H beside a point charge of −0.25 at a separation of 4: a two-sided bound from Temple's inequality, and the terms that raise the lower bound

An electron moves around two fixed point charges on the z axis: A, of charge 1, at z = −2, and B, of charge −0.25, at z = 2. Its distances are a from A and b from B. E is the ground-state energy. In atomic units, without the constant Coulomb energy between A and B,
  H = −∇²/2 + V, with V = 1/(4b) − 1/a.
The task is to bound E from both sides, without a basis set. Proved bounds are rounded outwards at each step, starting from unrounded values. The window and the final percentages come from the printed energies, and a number after “at most” is rounded up.

The configurations are |a − b| ≤ 4 ≤ a + b. Let c = (a² + b² − 16)/(2ab), the cosine of the angle between the directions to A and B. The lowest state is unique and has no nodes, so it is a function of a and b. With Δ = ∇²,
  |∇a|² = 1, |∇b|² = 1, ∇a·∇b = c, Δa = 2/a, Δb = 2/b.

Let E₁ be the next level among states of this form, or the start of their continuum if there is none. On these states (H − E)(H − E₁) ≥ 0, as no level lies between. For a trial state with mean ⟨H⟩ < E₁ and variance σ² = ⟨H²⟩ − ⟨H⟩², that gives
  ⟨H⟩ − σ²/(E₁ − ⟨H⟩) ≤ E ≤ ⟨H⟩ (Temple's inequality).
E₁ may be replaced by a proved lower bound that is still above ⟨H⟩, but not by a variational estimate, which is too high. So first bound E₁ from below.

Leaving out the nonnegative term 1/(4b) can only lower each level. What is left is K = −∇²/2 − 1/a. This is hydrogen-like, with levels −1/(2n²), and among all states with this angular momentum about the axis there is one with n = 1 below those with n = 2. This proves E₁ ≥ −0.125.

So use E₁ ≥ −0.125. Now take ψ = P exp(−S). For any function g,
  H(g exp(−S)) = (Wg + ∇S·∇g − Δg/2) exp(−S), with W = V + ΔS/2 − |∇S|²/2.
The variance is the mean square of Hψ/ψ − ⟨H⟩, the deviation of the local energy. Each round shows how much of it lies in a few regions, but chooses its term by scanning a fixed list of 19 terms for P and 3 for S, with S limited to three terms in all. A constant in a denominator is tried at two values, and the better is used. Terms are ranked by the lower bound that they give. The best term, one of the next four, the one with the lowest ⟨H⟩ and a few drawn at random are shortlisted and optimized more thoroughly, and the best of them is kept. A large variational calculation, which is no part of the proof, is done first to set the regions and the constants, to measure gains and to judge when to stop.
The tables below are only computed. Those of the shortlists use unrounded values, and leave out near-ties with the best. For each state that is kept, P is optimized again after S is rounded, and ⟨H⟩ and σ² are enclosed by quadrature with rigorous error bounds.

Start with S = 1.001a − 0.02b and P = 1. The local energy is
  W = 0.001/a + 0.23/b − 0.5012005 + 0.02002c,
so its mean and variance follow from those of its terms, which are shown rounded:
  term | mean | covariances with the terms so far
  1/a | 0.99566 | 0.9948
  1/b | 0.247180 | 0.00150, 0.005311
  c | 0.26691 | −0.0876, −0.02787, 0.2955
Then ⟨H⟩ ≈ −0.4380099 and σ² ≤ 1.41×10⁻⁴. Temple's correction is at most 1.41×10⁻⁴/0.313 ≤ 4.51×10⁻⁴, which proves −0.438461 ≤ E ≤ −0.438009.

Round 1. Of four regions, which may overlap, those with the most variance are:
  region | probability | share of σ² | mean deviation there
  b < 2 | 1% | 67% | 0.08
  a > 3 | 6% | 61% | 0.003
  c < −0.7 | 7% | 25% | 0.001
With S = αa + βb, some shortlisted terms for P have these values of ∇S·∇g − Δg/2:
  g = 1/(2 + b)²: 2/(b(2 + b)³) − 2β/(2 + b)³ − 2αc/(2 + b)³ − 3/(2 + b)⁴
  g = b²: −3 + 2βb + 2αbc
  g = 1/(a + b): 1/(a(a + b)²) + 1/(b(a + b)²) − α(1 + c)/(a + b)² − β(1 + c)/(a + b)² − 2(1 + c)/(a + b)³
  g = a²: −3 + 2αa + 2βac
With all the parameters optimized again for each shortlisted term:
  term | its coefficient | ⟨H⟩ | σ² | lower bound
  1/(2 + b)² in P | −1.1 | −0.4380181 | 8.74×10⁻⁵ | −0.438298
  b² in P | −0.0039 | −0.4379207 | 1.49×10⁻⁴ | −0.438396
  (a − b)³ in S | −0.00035 | −0.4380922 | 8.39×10⁻⁵ | −0.438360
  1/(a + b) in P | 0.13 | −0.4380304 | 1.31×10⁻⁴ | −0.438448
  (a − b)² in S | 0.0039 | −0.4381316 | 3.60×10⁻⁵ | −0.438247
  a² in P | −0.0028 | −0.4379974 | 1.38×10⁻⁴ | −0.438440
Keep (a − b)² in S. Rounded, S = 1.03a − 0.047b + 0.004(a − b)² and P = 1.
Then ⟨H⟩ ≈ −0.4381296 and σ² ≤ 3.70×10⁻⁵. Temple's correction is at most 3.70×10⁻⁵/0.313 ≤ 1.19×10⁻⁴, which proves −0.438249 ≤ E ≤ −0.438129.

Round 2. Of four regions, which may overlap, those with the most variance are:
  region | probability | share of σ² | mean deviation there
  b < 2 | 1% | 43% | 0.016
  a > 3 | 6% | 59% | −0.007
  c < −0.7 | 7% | 11% | −0.0021
With S = αa + βb + γ(a − b)², some shortlisted terms for P have these values of ∇S·∇g − Δg/2:
  g = 1/(2 + b): 1/(b(2 + b)²) − β/(2 + b)² + 2γ(1 − c)(a − b)/(2 + b)² − αc/(2 + b)² − 1/(2 + b)³
  g = (a − b)²: −2(a − b)/a + 2(a − b)/b + 2(c − 1) + 2α(1 − c)(a − b) + 2β(a − b)(c − 1) + 8γ(1 − c)(a − b)²
  g = 1/(3 + a): 1/(a(3 + a)²) − α/(3 + a)² + 2γ(a − b)(c − 1)/(3 + a)² − βc/(3 + a)² − 1/(3 + a)³
  g = (a − b)³: −3(a − b)²/a + 3(a − b)²/b + 6(a − b)(c − 1) + 3α(1 − c)(a − b)² + 3β(a − b)²(c − 1) + 12γ(1 − c)(a − b)³
  g = 1/(a + b): 1/(a(a + b)²) + 1/(b(a + b)²) − α(1 + c)/(a + b)² − β(1 + c)/(a + b)² − 2(1 + c)/(a + b)³
With all the parameters optimized again for each shortlisted term:
  term | its coefficient | ⟨H⟩ | σ² | lower bound
  (a − b)²/(a + b) in P | 0.0046 | −0.43814690 | 2.83×10⁻⁵ | −0.4382372
  1/(2 + b) in P | −0.37 | −0.43810916 | 3.95×10⁻⁵ | −0.4382353
  (a − b)² in P | no gain (meaning under about 1% of what is left to gain)
  a(a − b)² in P | −0.00066 | −0.43813964 | 2.37×10⁻⁵ | −0.4382154
  1/(3 + a) in P | 0.19 | −0.43815581 | 2.13×10⁻⁵ | −0.4382238
  (a − b)³ in P | −0.00063 | −0.43814210 | 1.72×10⁻⁵ | −0.4381969
  1/(a + b) in P | 0.16 | −0.43815714 | 2.19×10⁻⁵ | −0.4382271
Keep (a − b)³ in P, although 1/(a + b) in P gives a lower ⟨H⟩. Rounded, S = 1.035a − 0.053b + 0.008(a − b)² and P = 1 − 0.00061(a − b)³.
Then ⟨H⟩ ≈ −0.43814450 and σ² ≤ 1.66×10⁻⁵. Temple's correction is at most 1.66×10⁻⁵/0.313 ≤ 5.31×10⁻⁵, which proves −0.4381977 ≤ E ≤ −0.4381445.

Round 3. Of four regions, which may overlap, those with the most variance are:
  region | probability | share of σ² | mean deviation there
  a < 0.5 | 8% | 10% | 0.0004
  b < 2 | 1% | 17% | −0.005
  a > 3 | 6% | 45% | −0.008
With S = αa + βb + γ(a − b)², some shortlisted terms for P have these values of ∇S·∇g − Δg/2:
  g = (a + b)³: −3(a + b)²/a − 3(a + b)²/b − 6(1 + c)(a + b) + 3α(1 + c)(a + b)² + 3β(1 + c)(a + b)²
  g = (a + b)²: −2(a + b)/a − 2(a + b)/b − 2(1 + c) + 2α(1 + c)(a + b) + 2β(1 + c)(a + b)
  g = b: −1/b + β + 2γ(a − b)(c − 1) + αc
  g = 1/(10 + b): 1/(b(10 + b)²) − β/(10 + b)² + 2γ(1 − c)(a − b)/(10 + b)² − αc/(10 + b)² − 1/(10 + b)³
With all the parameters optimized again for each shortlisted term:
  term | its coefficient | ⟨H⟩ | σ² | lower bound
  (a + b)³ in P | 0.000067 | −0.43816151 | 6.86×10⁻⁶ | −0.4381834
  (a + b)² in P | 0.0013 | −0.43816698 | 4.37×10⁻⁶ | −0.4381809
  b in P | 0.013 | −0.43814163 | 1.71×10⁻⁵ | −0.4381964
  1/(3 + a) in P | 0.12 | −0.43815870 | 9.43×10⁻⁶ | −0.4381888
  1/(10 + b) in P | 4.9 | −0.43815045 | 1.38×10⁻⁵ | −0.4381944
  (a − b)/(a + b) in P | −0.025 | −0.43815880 | 8.68×10⁻⁶ | −0.4381865
Keep (a + b)² in P. Rounded, S = 1.046a − 0.043b + 0.008(a − b)² and P = 1 − 0.00062(a − b)³ + 0.0013(a + b)².
Then ⟨H⟩ ≈ −0.43816580 and σ² ≤ 4.84×10⁻⁶. Temple's correction is at most 4.84×10⁻⁶/0.313 ≤ 1.55×10⁻⁵, which proves −0.4381814 ≤ E ≤ −0.4381658.

Round 4. Of four regions, which may overlap, those with the most variance are:
  region | probability | share of σ² | mean deviation there
  b < 2 | 1% | 60% | −0.007
  a > 3 | 6% | 65% | 0.0020
  c < −0.7 | 7% | 19% | −0.0015
With S = αa + βb + γ(a − b)², some shortlisted terms for P have these values of ∇S·∇g − Δg/2:
  g = (a − b)⁴: −4(a − b)³/a + 4(a − b)³/b + 12(a − b)²(c − 1) + 4α(1 − c)(a − b)³ + 4β(a − b)³(c − 1) + 16γ(1 − c)(a − b)⁴
  g = ab: −a/b − b/a − c + αb + βa + 2γa(a − b)(c − 1) + 2γb(1 − c)(a − b) + αac + βbc
With all the parameters optimized again for each shortlisted term:
  term | its coefficient | ⟨H⟩ | σ² | lower bound
  (a + b)³ in P | −0.000028 | −0.438167925 | 4.01×10⁻⁶ | −0.4381807
  (a − b)⁴ in P | −0.000078 | −0.438168001 | 1.40×10⁻⁶ | −0.43817248
  1/(a + b) in P | 0.060 | −0.438167924 | 3.94×10⁻⁶ | −0.4381805
  b in P | 0.018 | −0.438167375 | 4.07×10⁻⁶ | −0.4381804
  (a − b)/(a + b) in P | no gain
  ab in P | 0.063 | −0.438167218 | 1.67×10⁻⁶ | −0.43817255
Keep (a − b)⁴ in P. Rounded, S = 1.044a − 0.04b + 0.0084(a − b)² and P = 1 − 0.00114(a − b)³ + 0.0013(a + b)² − 0.000078(a − b)⁴.
Then ⟨H⟩ ≈ −0.438168091 and σ² ≤ 1.40×10⁻⁶. Temple's correction is at most 1.40×10⁻⁶/0.313 ≤ 4.48×10⁻⁶, which proves −0.43817258 ≤ E ≤ −0.43816809.

Round 5. Of four regions, which may overlap, those with the most variance are:
  region | probability | share of σ² | mean deviation there
  b < 2 | 1% | 40% | −0.0036
  a > 3 | 6% | 66% | 0.0016
  c < −0.7 | 7% | 13% | −0.0005
With S = αa + βb + γ(a − b)², some shortlisted terms for P have these values of ∇S·∇g − Δg/2:
  g = 1/(2 + b)³: 3/(b(2 + b)⁴) − 3β/(2 + b)⁴ + 6γ(1 − c)(a − b)/(2 + b)⁴ − 3αc/(2 + b)⁴ − 6/(2 + b)⁵
  g = 1/(1 + a): 1/(a(1 + a)²) − α/(1 + a)² + 2γ(a − b)(c − 1)/(1 + a)² − βc/(1 + a)² − 1/(1 + a)³
  g = 1/(2 + b)²: 2/(b(2 + b)³) − 2β/(2 + b)³ + 4γ(1 − c)(a − b)/(2 + b)³ − 2αc/(2 + b)³ − 3/(2 + b)⁴
With all the parameters optimized again for each shortlisted term:
  term | its coefficient | ⟨H⟩ | σ² | lower bound
  1/(2 + b) in P | −0.038 | −0.438167934 | 1.40×10⁻⁶ | −0.43817242
  1/(2 + b)³ in P | −0.27 | −0.438167826 | 1.26×10⁻⁶ | −0.43817186
  ab in P | 0.031 | −0.438168126 | 9.81×10⁻⁷ | −0.43817126
  1/(1 + a) in P | 0.0015 | −0.438168356 | 1.25×10⁻⁶ | −0.43817233
  1/(a + b) in P | 0.069 | −0.438169129 | 8.73×10⁻⁷ | −0.43817192
  b(a − b)² in P | 0.000058 | −0.438168008 | 1.38×10⁻⁶ | −0.43817242
  1/(2 + b)² in P | −0.11 | −0.438167805 | 1.37×10⁻⁶ | −0.43817218
Keep ab in P, although 1/(a + b) in P gives a lower ⟨H⟩. Rounded, S = 1.044a − 0.04b + 0.0006(a − b)² and P = 1 − 0.00108(a − b)³ − 0.0065(a + b)² − 0.0000727(a − b)⁴ + 0.0307ab.
Then ⟨H⟩ ≈ −0.438168387 and σ² ≤ 9.13×10⁻⁷. Temple's correction is at most 9.13×10⁻⁷/0.313 ≤ 2.92×10⁻⁶, which proves −0.43817131 ≤ E ≤ −0.43816838.
Only five rounds were planned, so stop here.

The window is 2.9×10⁻⁶ wide, at most 6.7×10⁻⁶ of the binding energy below the continuum at 0. The large variational calculation gives E ≈ −0.43816943 and E₁ ≤ −0.089 (computed). So 64% of the window lies below E, and a better bound on E₁ could cut Temple's correction by at most 11%.